Stacking of close-packed layers, with J₁, J₂, J₃, J₄, J₅ and K

An infinite stack of close-packed layers has each layer in position A, B or C, unlike the one below. Let σᵢ = +1 if the step to layer i is A→B, B→C or C→A, and −1 otherwise. The energy is the sum over i of w = −J₁σᵢ₋₁σᵢ − J₂σᵢ₋₂σᵢ − J₃σᵢ₋₃σᵢ − J₄σᵢ₋₄σᵢ − J₅σᵢ₋₅σᵢ − Kσᵢ₋₃σᵢ₋₂σᵢ₋₁σᵢ. Bound the least energy per layer, E₀, over all sequences, for (J₁, J₂, J₃, J₄, J₅, K) = (−2, −2, 2, 2, −2, 1), (−2, −4, −8, 6, 1, −5) and (−4, −1, −5, −3, 2, −1).

Call a layer h if its two neighbours have the same position, and c otherwise. Then σ changes sign exactly at the h layers, so the letters fix every term. A sequence is a walk v → v′ on 16 states, the last four symbols, and w(x) is the cost of appending x. For any function u, u(v′) − u(v) telescopes, so E₀ ≥ min [w + u(v′) − u(v)] over all steps. Any cycle's mean cost is an upper bound, and the best u reaches the minimum mean cycle.

For (−2, −2, 2, 2, −2, 1), no step is cheaper than appending h to hchc, so E₀ ≥ −2 − 2 − 2 − 2 − 2 − 1 = −11.

v | w(c) | w(h)
cccc | 1 | −1
ccch | 1 | −1
cchc | 7 | −7
cchh | −1 | 1
chcc | 1 | −1
chch | 1 | −1
chhc | 7 | −7
chhh | −1 | 1
hccc | −3 | 3
hcch | 5 | −5
hchc | 11 | −11
hchh | −5 | 5
hhcc | 5 | −5
hhch | −3 | 3
hhhc | 3 | −3
hhhh | 3 | −3

Write the state as abde, with c = +1 and h = −1. A linear program finds the best polynomial u of each degree.
Degree 1, 4 coefficients: u = (8a + 6b + 9d − 3e)/5 gives E₀ ≥ −27/5. Then no excess Δ = w + u(v′) − u(v) + 27/5 is negative:

v | u | Δ(c) | Δ(h)
cccc | 4 | 32/5 | 28/5
ccch | 26/5 | 8/5 | 4/5
cchc | 2/5 | 68/5 | 4/5
cchh | 8/5 | 4/5 | 4
chcc | 8/5 | 28/5 | 24/5
chch | 14/5 | 4/5 | 0
chhc | −2 | 64/5 | 0
chhh | −4/5 | 0 | 16/5
hccc | 4/5 | 28/5 | 64/5
hcch | 2 | 44/5 | 0
hchc | −14/5 | 104/5 | 0
hchh | −8/5 | 0 | 56/5
hhcc | −8/5 | 64/5 | 4
hhch | −2/5 | 0 | 36/5
hhhc | −26/5 | 12 | 36/5
hhhh | −4 | 36/5 | 12/5

Δ vanishes along hchh → chhc → hhch → hchc → chch → hchh, which repeats (chchh), the polytype 10H with layers ABCBABACAB, so E₀ = (J₁ + 3J₂ − 3J₃ − J₄ + 5J₅ − K)/5 = −27/5. No other cycle ties. A cheapest fault, …(chchh) chchchh (chchh)…, pays 4/5 on chch → hchc. Now vary J₄ alone. As E₀ is concave, certificates at the crossings and limits (not shown) prove the whole table.

a ground state | E₀ | range
(chhh) = 8H | J₄ − 1 | J₄ ≤ −4
(chh) = 9R | (J₄ − 11)/3 | −4 ≤ J₄ ≤ −5/2
(chchh) = 10H | (−25 − J₄)/5 | −5/2 ≤ J₄ ≤ 5/2
(ch) = 4H | −3 − J₄ | J₄ ≥ 5/2

For (−2, −4, −8, 6, 1, −5), no step is cheaper than appending h to chcc, so E₀ ≥ −2 − 4 − 8 − 6 − 1 − 5 = −26.

v | w(c) | w(h)
cccc | 12 | −12
ccch | 2 | −2
cchc | 0 | 0
cchh | −6 | 6
chcc | 26 | −26
chch | −12 | 12
chhc | −14 | 14
chhh | 8 | −8
hccc | 14 | −14
hcch | 0 | 0
hchc | −2 | 2
hchh | −4 | 4
hhcc | 24 | −24
hhch | −10 | 10
hhhc | −12 | 12
hhhh | 6 | −6

Karp's algorithm finds the cycle (cchh) = 12R, which gives E₀ ≤ −11. Gaps are relative to the full range of the energy per layer, from the minimum to the maximum mean cycle, 23.
Degree 1, 4 coefficients: u = (2b − 2a − 7e)/2 gives E₀ ≥ −15, a gap of 17%.
Degree 2, 10 coefficients: u = (13b + 10d − 4a − 5e − 8de)/4 gives E₀ ≥ −11. Then no excess Δ = w + u(v′) − u(v) + 11 is negative:

v | u | Δ(c) | Δ(h)
cccc | 3/2 | 23 | 11/2
ccch | 8 | 11/2 | 0
cchc | 1/2 | 11/2 | 12
cchh | −1 | 0 | 21/2
chcc | −5 | 91/2 | 0
chch | 3/2 | 0 | 45/2
chhc | −6 | 0 | 69/2
chhh | −15/2 | 45/2 | 5
hccc | 7/2 | 23 | 3/2
hcch | 10 | 3/2 | 0
hchc | 5/2 | 3/2 | 12
hchh | 1 | 0 | 13/2
hhcc | −3 | 83/2 | 0
hhch | 7/2 | 0 | 37/2
hhhc | −4 | 0 | 61/2
hhhh | −11/2 | 37/2 | 5

Δ vanishes along cchh → chhc → hhcc → hcch → cchh, which repeats (cchh), the polytype 12R with layers ABCACABCBCAB, so E₀ = K − J₄ = −11. No other cycle ties. A cheapest fault, …(cchh) cchcchh (cchh)…, pays 3/2 on hcch → cchc and 11/2 on cchc → chcc, or 7 in all. Now vary J₂ alone.

a ground state | E₀ | range
(ch) = 4H | J₂ − 1 | J₂ ≤ −23/2
(cchch) = 15R | (3J₂ − 28)/5 | −23/2 ≤ J₂ ≤ −9
(cchh) = 12R | −11 | −9 ≤ J₂ ≤ 1
(h) = 2H | −10 − J₂ | J₂ ≥ 1

For (−4, −1, −5, −3, 2, −1), no step is cheaper than appending h to hccc, so E₀ ≥ −4 − 1 − 5 − 3 − 2 − 1 = −16.

v | w(c) | w(h)
cccc | 12 | −12
ccch | −2 | 2
cchc | −2 | 2
cchh | 8 | −8
chcc | 10 | −10
chch | 0 | 0
chhc | 0 | 0
chhh | 6 | −6
hccc | 16 | −16
hcch | −6 | 6
hchc | −6 | 6
hchh | 12 | −12
hhcc | 6 | −6
hhch | 4 | −4
hhhc | 4 | −4
hhhh | 2 | −2

Karp's algorithm finds the cycle (cch) = 6H, which gives E₀ ≤ −6. Gaps are relative to the full range, 18.
Degree 1, 4 coefficients: u = (a − 4b − 6d − 8e)/2 gives E₀ ≥ −7, a gap of 5.6%.
Degree 2, 10 coefficients: u = (a − 4b − 5d − 6e + 3ab + 3bd)/2 gives E₀ ≥ −6. Then no excess Δ = w + u(v′) − u(v) + 6 is negative:

v | u | Δ(c) | Δ(h)
cccc | −4 | 18 | 0
ccch | 2 | 0 | 10
cchc | −2 | 0 | 10
cchh | 4 | 12 | 2
chcc | −6 | 14 | 0
chch | 0 | 0 | 6
chhc | 2 | 0 | 6
chhh | 8 | 8 | 2
hccc | −8 | 26 | 0
hcch | −2 | 0 | 18
hchc | −6 | 0 | 18
hchh | 0 | 20 | 2
hhcc | −4 | 8 | 2
hhch | 2 | 2 | 0
hhhc | 4 | 2 | 0
hhhh | 10 | 2 | 4

Δ vanishes along hcch → cchc → chcc → hcch, which repeats (cch), the polytype 6H with layers ABCACB, so E₀ = (J₂ + 3J₃ + J₄ + K − J₁ − J₅)/3 = −6. No other cycle ties. A cheapest fault, …(cch) chcch (cch)…, pays 10 on cchc → chch. Now vary K alone.

a ground state | E₀ | range
(cchh) = 12R | 3 + K | K ≤ −13
(cch) = 6H | (K − 17)/3 | −13 ≤ K ≤ 5/4
(chhhh) = 15R | (−25 − K)/5 | 5/4 ≤ K ≤ 5/2
(h) = 2H | −3 − K | K ≥ 5/2